Density-matrix conditions for heptafulvene in the Pariser–Parr–Pople model

The molecule is C₈H₈, with the SMILES C=C1C=CC=CC=C1. Its eight carbons, numbered in that order, have one π orbital each, and the eight bonds are 1–2–…–8 and 2–8. The Hamiltonian is H = −Σ tᵢⱼhᵢⱼ + U Σ nᵢ↑nᵢ↓ + Σ Vᵢⱼ(nᵢ − 1)(nⱼ − 1), where hᵢⱼ = Σσ (c†ᵢσ cⱼσ + h.c.) hops along a bond. The hopping tᵢⱼ is 2.2 eV on 2–3, 2–8, 4–5 and 6–7, and 2.6 eV on the other bonds, with U = 11.26 eV. The geometry is idealized as flat, with bonds of 1.4 Å, regular rings and radial bonds from the rings. The last sum has each pair of atoms once. At r Å apart, Vᵢⱼ is Ohno's form U/√(1 + (Ur/14.4)²) rounded to 0.01 eV, which at the shortest distances gives 7.59 eV at 1.40 Å, 5.35 eV at 2.37 Å and 5.09 eV at 2.523 Å.

We bound E₀, the lowest energy of this finite lattice model with eight π electrons and any spin, by minimizing ⟨H⟩ under conditions that every two-electron density matrix obeys. The dual solutions are verified in interval arithmetic.

Bounds are rounded outwards (lower ones down, upper ones up). Gaps, gains and their percentages come from the printed numbers.

The Hückel levels are −4.976, −3.452, −3.062, −0.770, 1.323, 1.920, 4.340 and 4.678 eV, so eight free electrons close a shell below a gap of 2.093 eV. The best determinant found gives E₀ ≤ −16.296 eV and a Lanczos vector of spin 0 over 4900 determinants gives E₀ ≤ −17.592 eV, a correlation energy of 1.296 eV.

Averaged over spin rotations and the symmetry (3↔8, 4↔7, 5↔6), the one- and two-electron density matrices have 583 distinct entries, which fix ⟨H⟩ and are tied by ⟨Σnᵢ⟩ = 8 and ⟨c†c(Σnᵢ − 8)⟩ = 0. Condition D asks for ⟨A†A⟩ ≥ 0 for every combination A of products cc, which gives blocks of 36 singlet and 28 triplet pairs. Alone, it lets all 28 electron pairs take the ground state of two electrons with the one-body terms divided by 7, after the products of charges are expanded. That energy is at least −7.8547 eV for a singlet and −7.8349 eV for a triplet, so E₀ ≥ 150.17 + 28×(−7.8547) = −69.7616 eV. This puts 4.23 electrons in one orbital.

Q does the same for c†c†, and G for c†c less a constant, with 64 charge and 64 spin operators. T1 and T2 ask for ⟨A†A + AA†⟩ ≥ 0 with A made of ccc or of c†cc, in which three-electron terms cancel; T2 has 512 spin-½ and 224 spin-3/2 operators. Symmetry splits the blocks further.

conditions | largest block | seconds | E₀ ≥ | gap/correlation energy
DQ | 21 | 0.4 | −39.711 | 1707%
DG | 34 | 1.4 | −17.833 | 19%
DQG | 34 | 1.8 | −17.778 | 14%
DQG + T1 | 85 | 5.3 | −17.666 | 5.7%
DQG + T2 terms within a bond | 34 | 1.9 | −17.778 | 14%
DQG + T2 terms on any two atoms | 92 | 3.0 | −17.742 | 12%
DQG + T1 + T2 | 260 | 44 | −17.630 | 2.9%

The optima found violate the missing conditions by these lowest eigenvalues, for A with a unit vector of coefficients over distinct products of spin orbitals.

optimum | Q (singlet, triplet) | G (charge, spin) | T1 (spin ½, 3/2) | T2 (spin ½, 3/2)
D | −2.8, −2.8 | −11, −13 | −3.0, −3.0 | −13, −13
DQ | imposed | −3.0, −2.1 | −0.50, −0.50 | −3.0, −2.1
DG | −0.028, −0.010 | imposed | −0.028, −0.015 | −0.036, −0.025
DQG | imposed | imposed | −0.011, −0.0080 | −0.018, −0.011
DQG + T1 | imposed | imposed | imposed | −0.0039, −0.0018

A most violated T2 operator at the DQG optimum has 1%, 25% and 74% of its weight on one, two and three atoms. Of the 0.148 eV that T1 and T2 gain together, T1 alone brings 76% and T2 within bonds 0%. Taking one block out of DQG lowers its unrounded bound (in eV) by 17.379 for G's charge block, 0.231 for G's spin block, 0.025 for Q's singlets, 0.023 for D's singlets, 0.013 for Q's triplets and 0.004 for D's triplets. Some of the uncertified optimal moments compare with the symmetry-averaged trial state's as follows.

moment | DQ | DQG | all five | trial state
⟨n₁⟩ | 1.000 | 1.046 | 1.042 | 1.042
⟨n₂⟩ | 1.000 | 1.017 | 1.015 | 1.015
⟨n₃⟩ | 1.000 | 0.972 | 0.974 | 0.974
⟨n₄⟩ | 1.000 | 1.005 | 1.005 | 1.005
⟨n₅⟩ | 1.000 | 0.992 | 0.992 | 0.992
⟨n₁↑n₁↓⟩ | 0.000 | 0.175 | 0.178 | 0.181
⟨n₂↑n₂↓⟩ | 0.000 | 0.194 | 0.201 | 0.202
⟨n₃↑n₃↓⟩ | 0.000 | 0.162 | 0.170 | 0.171
⟨n₄↑n₄↓⟩ | 0.000 | 0.180 | 0.188 | 0.189
⟨n₅↑n₅↓⟩ | 0.000 | 0.173 | 0.182 | 0.183
⟨h₁₂⟩ | 0.000 | 1.620 | 1.649 | 1.663
⟨h₂₃⟩ | 0.000 | 0.670 | 0.648 | 0.637
⟨h₃₄⟩ | 0.000 | 1.625 | 1.655 | 1.667
⟨h₄₅⟩ | 0.000 | 0.749 | 0.721 | 0.711
⟨h₅₆⟩ | 0.000 | 1.605 | 1.639 | 1.651
⟨S₁·S₂⟩ | 0.000 | −0.394 | −0.394 | −0.396
⟨S₂·S₃⟩ | 0.000 | −0.080 | −0.065 | −0.059
⟨S₃·S₄⟩ | 0.000 | −0.385 | −0.385 | −0.387
⟨S₄·S₅⟩ | 0.000 | −0.101 | −0.081 | −0.076
natural occupation 3 | 1.000 | 1.938 | 1.942 | 1.945
natural occupation 4 | 1.000 | 1.844 | 1.863 | 1.875
natural occupation 5 | 1.000 | 0.118 | 0.110 | 0.104
natural occupation 6 | 1.000 | 0.111 | 0.098 | 0.089

As the electron number N varies, the first three rungs give these lower bounds.

N | best determinant | trial spin | E₀ ≤ | DQ | DG | DQG | last gap/correlation energy
6 | −14.511 | 0 | −15.493 | −23.458 | −15.739 | −15.683 | 19%
7 | −18.501 | 1/2 | −19.437 | −33.860 | −19.922 | −19.838 | 43%
8 | −16.296 | 0 | −17.592 | −39.711 | −17.833 | −17.778 | 14%
9 | −6.659 | 1/2 | −7.579 | −22.446 | −8.355 | −8.021 | 48%
10 | 9.041 | 0 | 8.297 | −0.954 | 7.360 | 7.889 | 55%